Concavity between exact solutions for a sextic potential in four dimensions

(a) A particle in four dimensions has H = −∇² + V with V = 4r⁶ + 12r⁴ − 37r²/3 (ħ²/2m = 1). E₀ is its lowest energy with angular momentum ℓ = 1. Enclose E₀ using nearby potentials whose lowest states are known in closed form.
(b) As in (a), with V = 9r⁶ + 18r⁴ − 23r².

Bounds, including those on roots, are rounded outwards (lower ones down, upper ones up). Gaps and percentages come from the rounded numbers as printed.

(a) Writing ψ = rYf(r), with Y a spherical harmonic, makes f a radial function in 6 dimensions, with ∇²f = f″ + 5f′/r and weight r⁵.

Let λ be the coefficient of r² in V, here −37/3. The lowest level E(λ) is a minimum of linear functions, so it is concave. With φ = e^(−r⁴/2 − 3r²/2),
  Hφ = [(λ + 7)r² + 18]φ
  H(r²φ) = [(λ + 15)r⁴ + 30r² − 12]φ
  H(r⁴φ) = [(λ + 23)r⁶ + 42r⁴ − 32r²]φ
At λ = −8N − 7, H keeps polynomials of degree N in r², times φ. The N + 1 eigenfunctions so found have at most N nodes, so they are the lowest.

N = 0, λ = −7: E = 18.

N = 1, λ = −15: the matrix [[18, −12], [−8, 30]] has the characteristic polynomial E² − 48E + 444, with lowest root 24 − 2√33, between 12.5108 and 12.5109.

N = 2, λ = −23: the matrix [[18, −12, 0], [−16, 30, −32], [0, −8, 42]] has the characteristic polynomial E³ − 90E² + 2108E − 10008, with lowest root between 6.3455 and 6.3456.

The chord from N = 0 to 1 lies under the curve, so E₀ ≥ (1/3)(18) + (2/3)(12.5108) ≥ 14.3405. The chord from N = 2 to 1, continued, lies over it: E₀ ≤ (4/3)(12.5109) − (1/3)(6.3455) ≤ 14.5661.

A trial state does better. Take f = (1 + 3r²)φ with φ = e^(−3r²), so that f′/φ = −18r³. Averaging over the normalized φ², ⟨rⁿ⁺²⟩/⟨rⁿ⟩ = (n + 6)/12, so ⟨r²⟩ = 1/2, ⟨r⁴⟩ = 1/3, ⟨r⁶⟩ = 5/18, ⟨r⁸⟩ = 5/18 and ⟨r¹⁰⟩ = 35/108. Then
  norm = ⟨9r⁴ + 6r² + 1⟩ = 3 + 3 + 1 = 7
  kinetic = ⟨324r⁶⟩ = 90
  potential = ⟨36r¹⁰ + 132r⁸ − 35r⁶ − 62r⁴ − 37r²/3⟩ = 35/3 + 110/3 − 175/18 − 62/3 − 37/6 = 106/9
and E₀ ≤ (90 + 106/9)/7 = 916/63 < 14.5397.

So 14.3405 ≤ E₀ ≤ 14.5397, a gap of 1.2% of the height above the bottom of the well (17.2). Numerically (uncertified) E₀ ≈ 14.40998. On the same scale the lower bound misses it by 0.40%, and the upper bounds 14.5661 and 14.5397 by 0.91% and 0.75%.

(b) Let λ be the coefficient of r² in V, here −23. With φ = e^(−3r⁴/4 − 3r²/2),
  Hφ = [(λ + 15)r² + 18]φ
  H(r²φ) = [(λ + 27)r⁴ + 30r² − 12]φ
  H(r⁴φ) = [(λ + 39)r⁶ + 42r⁴ − 32r²]φ
At λ = −12N − 15, H keeps polynomials of degree N in r², times φ.

N = 0, λ = −15: E = 18.

N = 1, λ = −27: the matrix [[18, −12], [−12, 30]] has the characteristic polynomial E² − 48E + 396, with lowest root 24 − 6√5, between 10.5835 and 10.5836.

N = 2, λ = −39: the matrix [[18, −12, 0], [−24, 30, −32], [0, −12, 42]] has the characteristic polynomial E³ − 90E² + 1884E − 3672, with lowest root between 2.1682 and 2.1683.

The chord from N = 0 to 1 lies under the curve, so E₀ ≥ (1/3)(18) + (2/3)(10.5835) ≥ 13.0556. The chord from N = 2 to 1, continued, lies over it: E₀ ≤ (4/3)(10.5836) − (1/3)(2.1682) ≤ 13.3888.

A rough trial state does no better. Take f = (1 + 7r²)φ with φ = e^(−7r²/2), so that f′/φ = 7r − 49r³. Averaging over the normalized φ², ⟨rⁿ⁺²⟩/⟨rⁿ⟩ = (n + 6)/14, so ⟨r²⟩ = 3/7, ⟨r⁴⟩ = 12/49, ⟨r⁶⟩ = 60/343, ⟨r⁸⟩ = 360/2401 and ⟨r¹⁰⟩ = 360/2401. Then
  norm = ⟨49r⁴ + 14r² + 1⟩ = 12 + 6 + 1 = 19
  kinetic = ⟨2401r⁶ − 686r⁴ + 49r²⟩ = 420 − 168 + 21 = 273
  potential = ⟨441r¹⁰ + 1008r⁸ − 866r⁶ − 304r⁴ − 23r²⟩ = 3240/49 + 51840/343 − 51960/343 − 3648/49 − 69/7 = −6357/343
and E₀ ≤ (273 − 6357/343)/19 = 87282/6517 < 13.3930.

So 13.0556 ≤ E₀ ≤ 13.3888, a gap of 1.7% of the height above the bottom of the well (19.1). Numerically (uncertified) E₀ ≈ 13.15872. On the same scale the lower bound misses it by 0.54%, and the upper bounds 13.3888 and 13.3930 by 1.2% and 1.2%.